Squares of differential operators for a position-dependent mass

(a) On the line, with p = −i d/dx, let H = (1/2)px²p + p² + 6x⁴ + 2x². Enclose E₀, the infimum of ⟨H⟩.
(b) As in (a), with H = 2px²p + p² + 6x⁴ + 2x².
(c) As in (a), with H = 4px²p + p² + 6x⁴ + 2x².

Bounds are rounded outwards (lower ones down, upper ones up). Gaps and percentages come from the rounded numbers as printed.

(a) H is real, so take ψ real. Products are reduced by parts: ∫fψψ′ = −½∫f′ψ².

The squares
  6‖x²ψ − (1/6)ψ‖² = ⟨6x⁴ − 2x² + 1/6⟩
  (1/2)‖xψ′‖² = ⟨(1/2)px²p⟩
  ‖ψ′ + 2xψ‖² = ⟨p² + 4x² − 2⟩
add up to ⟨H − 11/6⟩, so E₀ ≥ 11/6 > 1.8333.

Mixing xψ′ into the squares does better:
  6‖x²ψ + (17/60)xψ′ − (1/30)ψ‖² = ⟨(289/600)px²p + 6x⁴ − (11/2)x² + 19/300⟩
  (11/600)‖xψ′ − (2/11)ψ‖² = ⟨(11/600)px²p + 13/3300⟩
  ‖ψ′ + (27/10)xψ‖² = ⟨p² + (729/100)x² − 27/10⟩
  (21/100)‖xψ‖² = ⟨(21/100)x²⟩
These add up to ⟨H − 724/275⟩, so E₀ ≥ 724/275 > 2.6327.

The state e^(−3x²/2) has ⟨px²p⟩ = 3/4, ⟨p²⟩ = 3/2, ⟨x⁴⟩ = 1/12 and ⟨x²⟩ = 1/6, so E₀ ≤ 3/8 + 3/2 + 1/2 + 1/3 = 65/24 < 2.7084.

So 2.6327 ≤ E₀ ≤ 2.7084, a gap of 3.1% of the height above the least value of H's Weyl symbol (2.45). Numerically (uncertified) E₀ ≈ 2.70262. On the same scale the lower bounds 1.8333 and 2.6327 miss it by 35% and 2.9%, and the upper by 0.24%.

(b) The squares
  6‖x²ψ − (1/6)ψ‖² = ⟨6x⁴ − 2x² + 1/6⟩
  2‖xψ′‖² = ⟨2px²p⟩
  ‖ψ′ + 2xψ‖² = ⟨p² + 4x² − 2⟩
add up to ⟨H − 11/6⟩, so E₀ ≥ 11/6 > 1.833.

Mixing xψ′ into the squares does better:
  6‖x²ψ + (9/16)xψ′ + (1/8)ψ‖² = ⟨(243/128)px²p + 6x⁴ − (69/8)x² − 21/64⟩
  (13/128)‖xψ′ + (10/13)ψ‖² = ⟨(13/128)px²p − 15/832⟩
  ‖ψ′ + (13/4)xψ‖² = ⟨p² + (169/16)x² − 13/4⟩
  (1/16)‖xψ‖² = ⟨(1/16)x²⟩
These add up to ⟨H − 187/52⟩, so E₀ ≥ 187/52 > 3.596.

The state e^(−3x²/2) has ⟨px²p⟩ = 3/4, ⟨p²⟩ = 3/2, ⟨x⁴⟩ = 1/12 and ⟨x²⟩ = 1/6, so E₀ ≤ 3/2 + 3/2 + 1/2 + 1/3 = 23/6 < 3.834.

So 3.596 ≤ E₀ ≤ 3.834, a gap of 8.6% of the height above the least value of H's Weyl symbol (2.78). Numerically (uncertified) E₀ ≈ 3.7803. On the same scale the lower bounds 1.833 and 3.596 miss it by 70% and 6.6%, and the upper by 1.9%.

(c) The squares
  6‖x²ψ − (1/6)ψ‖² = ⟨6x⁴ − 2x² + 1/6⟩
  4‖xψ′‖² = ⟨4px²p⟩
  ‖ψ′ + 2xψ‖² = ⟨p² + 4x² − 2⟩
add up to ⟨H − 11/6⟩, so E₀ ≥ 11/6 > 1.83.

Mixing xψ′ into the squares does better:
  6‖x²ψ + (4/5)xψ′ + (4/15)ψ‖² = ⟨(96/25)px²p + 6x⁴ − (56/5)x² − 64/75⟩
  (4/25)‖xψ′ + (3/4)ψ‖² = ⟨(4/25)px²p − 3/100⟩
  ‖ψ′ + (18/5)xψ‖² = ⟨p² + (324/25)x² − 18/5⟩
  (6/25)‖xψ‖² = ⟨(6/25)x²⟩
These add up to ⟨H − 269/60⟩, so E₀ ≥ 269/60 > 4.48.

The state e^(−3x²/2) has ⟨px²p⟩ = 3/4, ⟨p²⟩ = 3/2, ⟨x⁴⟩ = 1/12 and ⟨x²⟩ = 1/6, so E₀ ≤ 3 + 3/2 + 1/2 + 1/3 = 16/3 < 5.34.

So 4.48 ≤ E₀ ≤ 5.34, a gap of 28% of the height above the least value of H's Weyl symbol (3.08). Numerically (uncertified) E₀ ≈ 5.080. On the same scale the lower bounds 1.83 and 4.48 miss it by 106% and 19%, and the upper by 8.4%.